Closed-form bounds for a C₂₄H₁₆ hydrocarbon with five hexagons in the Hubbard model

The molecule is C₂₄H₁₆, with the SMILES C=C1C=C2C=CC3=C4C(=CC=C3)C=CC(=C24)C1=CC1=CC=CC=C1. Its 24 carbons, numbered in that order, have one π orbital each, and the 28 bonds are 1–2–…–12, 13–14–15–16, 17–18–…–24, 2–17, 4–16, 7–12, 8–16, 9–13, 15–17 and 19–24. The Hamiltonian is H = −t Σ hᵢⱼ + U Σ nᵢ↑nᵢ↓, where hᵢⱼ = Σσ (c†ᵢσ cⱼσ + h.c.) hops along a bond. Here t = 1 and U = 1, so energies are in units of t.

We bracket E₀, the lowest energy of this finite lattice model with 24 π electrons, from the bond graph and its spectrum. Working figures are rounded, while bounds come from interval arithmetic.

Bounds are rounded outwards (lower ones down, upper ones up), and working figures to the nearest. Gaps and percentages come from the printed bounds, and a percentage after “at least” is rounded down.

The graph is bipartite, with the 12 atoms 1, 3, 5, 7, 9, 11, 14, 16, 17, 19, 21 and 23 on one sublattice and 12 on the other, so by Lieb's theorem the ground state has spin 0. Its adjacency matrix A has no zero eigenvalues, and the eigenvalues are ±x, where y = x² solves y¹² − 28y¹¹ + 337y¹⁰ − … + 36 = 0. So x = 2.5684, 2.2123, 2.0340, 1.8156, 1.5673, 1.3736, 1.1646, 1 (three times), 0.5811 and 0.1963. Dropping the repulsion gives E₀ ≥ −2Σx ≥ −33.027.

Langer and Mattis's bound splits H − 6 by spin, into two copies of Tσ + 0.25Σsᵢ(nᵢσ − ½), where Tσ is one spin's hopping and sᵢ = 2nᵢ,−σ − 1 = ±1 is conserved. With s the diagonal matrix of those signs, each is at least −½tr√(A² + 0.0625 − 0.25(As + sA)). Changing sign on one sublattice reverses only the last term, so by concavity it can be dropped:
E₀ ≥ 6 − tr√(A² + 0.0625) ≈ 6 − 2(2.5805 + 2.2264 + 2.0493 + 1.8327 + 1.5871 + 1.3962 + 1.1911 + 3×1.0308 + 0.6326 + 0.3179) = −27.8124, and the certified bound is E₀ ≥ −27.813.

Counting closed walks avoids the eigenvalues. From tr A² = 56, Jensen's inequality gives E₀ ≥ 6 − 24√(7/3 + 0.0625) ≥ −31.149. The graph has 28 bonds, 41 two-bond paths, 60 three-bond paths, nine three-armed stars and five 6-cycles, so tr A⁴ = 2×28 + 4×41 = 220 and tr A⁶ = 2×28 + 12×41 + 6×60 + 12×9 + 12×5 = 1076. The Gauss rule with these moments of y = x² has nodes at the roots of 134y² − 844y + 741, 1.0545 and 5.2440, with weights 16.6741 and 7.3259. It can only overestimate √(y + 0.0625), whose fourth derivative is negative, so E₀ ≥ −28.499, which recovers 79% of the 3.336 that Jensen lost.

From above, the free determinant has double occupancy 1/4 on each atom, so E₀ ≤ 6 − 2Σx ≤ −27.026.

The free determinant Φ can also be mixed with Σ(nᵢ↑ − ½)(nᵢ↓ − ½)Φ. Φ's bond orders pᵢⱼ = (sign A)ᵢⱼ run from 0.402 on 2–17 to 0.788 on 5–6. Before rounding, they have Σp⁴ = 4.117 over all pairs and Σp³ = 6.246 over bonds. By Wick's theorem the new state has norm² v = (24 + 2×4.117)/16 = 2.015, and lies (33.026 + 2×6.246)/(4v) = 5.647 above Φ. This two-state mixture has about −27.026 + 2.8235 − √(2.8235² + v), and gives E₀ ≤ −27.362.

With the two-state mixture, −27.813 ≤ E₀ ≤ −27.362, a gap of 1.6% of that state's binding energy from separate atoms. A matrix-product state of bond dimension 200 reaches −27.389, so at least 5% of that gap is on the upper side. The ground state is also a trial state at any other U′, with energy E₀ + (U′ − 1)D, where D = Σ⟨nᵢ↑nᵢ↓⟩. Langer and Mattis's bound is −33.027 at U′ = 0 and −23.790 at U′ = 2, so (−23.790 + 27.389)/1 ≤ D ≤ (−27.389 + 33.027)/1. The mean double occupancy D/24 therefore lies between 0.149 and 0.235.